14 repelling beads joined by 16 springs into two beads bridged by strands of 3, 3, 5 and 5 springs

Classical beads a to n move in a plane. Each of the springs ab, aj, bc, bg, bn, cd, de, ef, eh, ek, fg, hi, ij, kl, lm, mn has the energy r²/2, and each of the 91 pairs of beads adds 1/r, r being their distance. Springs can cross. Enclose the lowest energy E₀.

Bounds are rounded outwards (lower ones down, upper ones up), the best c down, and energies in other dimensions up. Unless stated otherwise, gaps come from the printed bounds, and shares of the gap are rounded so that they add up.

For any w > 0, 1/r ≥ m(w) − wr²/2 with m = (3/2)w^(1/3), and equality at w = 1/r³. Giving each pair a weight w leaves Σ m(w) plus a quadratic form in the positions, with the matrix Ω = L − L(w), where L is the springs' graph Laplacian and L(w) that of the weights. So Ω ⪰ 0 proves E₀ ≥ Σ m(w).

Equal weights. The degrees are 2, 4, 2, 2, 4, 2, 2, 2, 2, 2, 2, 2, 2, 2, and det(λ − L) = λ(λ − 1)(λ − 3)(λ² − 3λ + 1)(λ² − 5λ + 5)(λ³ − 8λ² + 16λ − 7)(λ⁴ − 12λ³ + 48λ² − 73λ + 32). Its lowest nonzero root, 0.382, must cover the eigenvalue 14w of L(w), so w = 0.02728 (rounded down) and E₀ ≥ 41.09.

Paths. There are 16, 24, 29, 18, 4 pairs at graph distances D = 1, 2, 3, 4, 5. Try w = c/D³. By Cauchy–Schwarz a pair's r² is at most D times the sum of r² along a shortest path, so it loads each spring there by c/D², shared equally among such paths. The loads, divided by c, are
ab bn eh ek: 1 + 4/4 + 7/9 + 6/16 + 2/25 = 3.2328
bc bg de ef: 1 + 4/4 + (11/2)/9 + (10/3)/16 + (1/2)/25 = 2.8394
aj hi kl mn: 1 + 2/4 + 5/9 + (14/3)/16 + (3/2)/25 = 2.4072
cd fg: 1 + 2/4 + (11/2)/9 + (10/3)/16 + (1/2)/25 = 2.3394
ij lm: 1 + 2/4 + 3/9 + (14/3)/16 + (3/2)/25 = 2.185
Loads up to 1 keep Ω ⪰ 0, so c ≈ 0.3093. The unrounded c gives m ≈ 1.0145, 0.5072, 0.3382, 0.2536, 0.2029 and E₀ ≥ 43.58. Testing Ω directly allows c = 0.4275, for 48.55.

Free weights. E is convex in the Gram matrix of the beads, so its minimum in 13 dimensions is easy to find, and its unrounded distances give the best w, here rounded down.
pairs | D | r | w | m | r in 2D
ab bn eh ek | 1 | 1.657 | 0.219 | 0.9041 | 1.80
aj hi kl mn | 1 | 1.406 | 0.359 | 1.0661 | 1.53
bc bg de ef | 1 | 1.478 | 0.309 | 1.0141 | 1.23
cd fg | 1 | 1.344 | 0.411 | 1.1152 | 1.30
ij lm | 1 | 1.340 | 0.415 | 1.1189 | 1.47
ac ag cn dh dk fh fk gn | 2 | 2.499 | 0.064 | 0.6000 | 1.54–2.77
ai hj km ln | 2 | 2.455 | 0.0675 | 0.6107 | 2.75
an hk | 2 | 2.956 | 0.0387 | 0.5074 | 3.59
bd bf ce eg | 2 | 2.421 | 0.0704 | 0.6194 | 2.41
bj bm ei el | 2 | 2.864 | 0.0425 | 0.5235 | 3.06
cg df | 2 | 2.120 | 0.104 | 0.7054 | 1.47
ad af ch ck dn fn gh gk | 3 | 3.211 | 0.0302 | 0.4671 | 2.65–3.51
ah kn | 3 | 3.022 | 0.0362 | 0.4962 | 3.54
am hl ik jn | 3 | 4.087 | 0.0146 | 0.3666 | 4.83
be | 3 | 2.736 | 0.0488 | 0.5481 | 3.28
bi bl ej em | 3 | 3.445 | 0.0244 | 0.4351 | 3.76
cf dg | 3 | 2.510 | 0.0632 | 0.5975 | 1.97
cj cm di dl fi fl gj gm | 3 | 3.360 | 0.0263 | 0.4461 | 2.19–3.66
ae bh bk en | 4 | 3.319 | 0.0273 | 0.4517 | 3.86
al hm in jk | 4 | 4.555 | 0.0105 | 0.3285 | 5.34
ci cl dj dm fj fm gi gl | 4 | 3.618 | 0.0211 | 0.4145 | 2.59–3.91
il jm | 4 | 4.981 | 0.00809 | 0.3011 | 5.84
ak hn | 5 | 4.227 | 0.0132 | 0.3545 | 5.05
im jl | 5 | 5.158 | 0.00728 | 0.2907 | 6.03
Ω has the diagonal 1.026, 2.566, 0.759, 0.759, 2.566, 0.759, 0.759, 1.026, 0.956, 0.956, 1.026, 0.956, 0.956, 1.026, and exact elimination finds only the positive pivots 1.03, 1.97, 0.546, 0.179, 0.522, 0.523, 0.01, 0.565, 0.387, 0.003, 0.157, 0.01, 0.009. So E₀ ≥ 52.22. Weights of 14 digits (0.02 s) give 52.25, and with the best of 150 descents in 2D,
52.25 ≤ E₀ ≤ 54.20.

Relative to the upper bound, the gap is 24% with equal weights, 20% with paths, 10% with the best c and 3.6% with free weights. The relaxed optimum spans 4 dimensions (numerically), with Σx² = 33.5, 16.5, 8.87, 4.49 along its principal axes. The trial has Σx² = 49.2, 21.8. Of the gap, from unrounded values, 4.4% is the quadratic form Ω, and the tangents lose 95.6%, led by the rows of ac (26.9%), cj (15.9%) and ci (9.2%). The best energies found in 1D (78.19) and in 3D (52.50) obey the same bound.